Building a superpotential for a sum of two powers, one function at a time

In the continuum in three dimensions, H = −∇² + V(r) (ħ = 1, mass ½), with V(r) = r^(2/3) − 0.2/r^(2/3). Bound the lowest level E with ℓ = 3 and with ℓ = 6 by factorizing H. Errors are relative to the kinetic energy.

Bounds are rounded outwards (lower ones down, upper ones up). Errors come from the printed numbers, unless stated otherwise.

For ℓ = 3 and any φ(r), let A = d/dr − 4/r + φ. On reduced radial functions H = A†A + L, where L = V + φ′ + 8φ/r − φ², so E ≥ inf L (Barta), as A†A ≥ 0. If the solution of Au = 0 has a finite norm and energy, it gives the upper bound ⟨L⟩. Maximizing inf L is a convex problem. Of 29 candidate terms, each step adds the one that does best and can be rounded and proved in interval arithmetic, with near ties going to the shorter formula. A few of the others, picked by rank, are compared with it, using unrounded and uncertified optima. The tables give each step's bounds, L at a few radii, and the time to round and prove the lower bound. Errors are measured from the middle of the node count's interval.

1. Alone, r^(1/3) leaves an error of 7.1%. Using a constant instead would make it 2.2 times as large, and using 1/(20 + r) instead would make it 2.8 times as large. With φ = 0.6r^(1/3), L = 4.8/r^(2/3) + 0.64r^(2/3) ≥ 3.505, tightest at r ≈ 4.5. Here u = r⁴ exp(−0.45r^(4/3)).
2. Adding r e^(−0.05r) removes 98% of the error. That gain would be 96% as large with r/(4 + r²), 1.5% with 1/(5 + r) and under 1% with 1/r. With φ = 0.197r^(1/3) + 0.1767r e^(−0.05r), L = 173/(120r^(2/3)) + 0.961191r^(2/3) + 1.5903e^(−0.05r) − 0.008835r e^(−0.05r) − 0.0696198r^(4/3) e^(−0.05r) − 0.03122289r²e^(−0.1r) ≥ 3.57, tightest at r ≈ 3.5 and 6.1. Here u = r⁴ exp(−0.14775r^(4/3) + 70.68e^(−0.05r) + 3.534r e^(−0.05r)).
3. Adding r e^(−0.25r²) removes 47% of the error. That gain would be 86% as large with r/√(4 + r²), 3.5% with 1/(2 + r) and under 1% with 1/r. With φ = 0.201r^(1/3) + 0.1747r e^(−0.05r) − 0.012r e^(−0.25r²), φ′ = 0.067/r^(2/3) + 0.008735(20 − r)e^(−0.05r) + 0.006(r² − 2)e^(−0.25r²) and L ≥ 3.57067, tightest at r ≈ 2.8 and 5.3.
4. Adding r e^(−0.5r) removes 71% of the error. That gain would be 88% as large with r/(4 + r²). With φ = 0.08r^(1/3) + 0.2185r e^(−0.05r) − 0.0091r e^(−0.25r²) + 0.08913r e^(−0.5r), φ′ = 2/(75r^(2/3)) + 0.010925(20 − r)e^(−0.05r) + 0.00455(r² − 2)e^(−0.25r²) + 0.044565(2 − r)e^(−0.5r) and L ≥ 3.5712, tightest at r ≈ 2.3, 4.0 and 6.2.
5. Adding r/(4 + r²) removes 68% of the error. That gain would be 29% as large with r e^(−0.04r²). With φ = 0.13r^(1/3) + 0.216r e^(−0.05r) + 0.01786r e^(−0.25r²) + 0.3173r e^(−0.5r) − 0.98288r/(4 + r²), φ′ = 13/(300r^(2/3)) + 0.0108(20 − r)e^(−0.05r) + 0.00893(2 − r²)e^(−0.25r²) + 0.15865(2 − r)e^(−0.5r) + 0.98288(2 + r)(r − 2)/(4 + r²)² and L ≥ 3.571348, tightest at r ≈ 2.2, 3.6 and 7.0.

A validated node count gives 3.571417455 < E < 3.571417456, with a kinetic energy near 0.931.
step | lower | error | upper | error | L(2) | L(3.3) | L(4.4) | L(5.8) | L(8) | time
1 | 3.505 | 7.1% | 3.5789 | 0.80% | 4.040 | 3.584 | 3.506 | 3.553 | 3.760 | 7 ms
2 | 3.57 | 0.15% | 3.571428 | 0.0011% | 3.5960 | 3.5702 | 3.5708 | 3.5701 | 3.5793 | 30 ms
3 | 3.57067 | 0.080% | 3.5714232 | 0.00062% | 3.57833 | 3.57093 | 3.57089 | 3.57082 | 3.5834 | 80 ms
4 | 3.5712 | 0.023% | 3.57141842 | 0.00010% | 3.57173 | 3.57137 | 3.57124 | 3.57128 | 3.57600 | 0.1 s
5 | 3.571348 | 0.0075% | 3.57141767 | 0.000023% | 3.571620 | 3.571361 | 3.571353 | 3.571402 | 3.571932 | 0.2 s

Refitting without one term multiplies the final unrounded error by ∞ (r^(1/3)), 49 (r e^(−0.05r)), 2.3 (r e^(−0.25r²)), 4.0 (r e^(−0.5r)) and 3.1 (r/(4 + r²)). At step 5 the dual optimum (uncertified), the lowest-energy distribution that these terms can't rule out, puts probabilities 0.063, 0.330, 0.470 and 0.137 at r ≈ 2.28, 3.53, 4.84 and 6.89. Its ⟨r⟩ ≈ 4.53 and ⟨V⟩ ≈ 2.64 compare with the true 4.53 and 2.64.

For ℓ = 6, L = V + φ′ + 14φ/r − φ².

1. Alone, r^(1/3) leaves an error of 4.1%. Using a constant instead would make it 2.1 times as large, and using 1/(20 + r) instead would make it 3.0 times as large. With φ = 0.58r^(1/3), L = 1217/(150r^(2/3)) + 0.6636r^(2/3) ≥ 4.64, tightest at r ≈ 6.5. Here u = r⁷ exp(−0.435r^(4/3)).
2. Adding r/(400 + r²) removes 97% of the error. That gain would be 97% as large with r e^(−0.0025r²). With φ = 0.216r^(1/3) + 45.4375r/(400 + r²), L = 2.896/r^(2/3) + 0.953344r^(2/3) + 681.5625/(400 + r²) − 19.629r^(4/3)/(400 + r²) − 2155.44140625r²/(400 + r²)² ≥ 4.6883, tightest at r ≈ 4.8 and 7.6. Here u = r⁷ (400 + r²)^(−22.71875) exp(−0.162r^(4/3)).
3. Adding r e^(−0.0025r²) removes 53% of the error. That gain would be 64% as large with r/√(400 + r²). With φ = 0.23r^(1/3) + 89r/(400 + r²) − 0.11368r e^(−0.0025r²), φ′ = 23/(300r^(2/3)) − 89(20 + r)(r − 20)/(400 + r²)² + 0.0005684(r² − 200)e^(−0.0025r²) and L ≥ 4.68908, tightest at r ≈ 5.5 and 8.3.

A validated node count gives 4.68978221 < E < 4.68978222, with a kinetic energy near 1.20.
step | lower | error | upper | error | L(4) | L(5.3) | L(6.7) | L(8.1) | L(10) | time
1 | 4.64 | 4.1% | 4.6951 | 0.44% | 4.892 | 4.686 | 4.641 | 4.688 | 4.828 | 9 ms
2 | 4.6883 | 0.12% | 4.689809 | 0.0022% | 4.6910 | 4.6887 | 4.6889 | 4.6888 | 4.7041 | 40 ms
3 | 4.68908 | 0.059% | 4.6897869 | 0.00039% | 4.69721 | 4.68915 | 4.68938 | 4.68911 | 4.69120 | 60 ms

At step 3 the dual optimum (uncertified), the lowest-energy distribution that these terms can't rule out, puts probabilities 0.57 and 0.43 at r ≈ 5.50 and 8.33. Its ⟨r⟩ ≈ 6.72 and ⟨V⟩ ≈ 3.49 compare with the true 6.72 and 3.49.

These factorizations alone put the excitation energy between 1.11766 and 1.11844.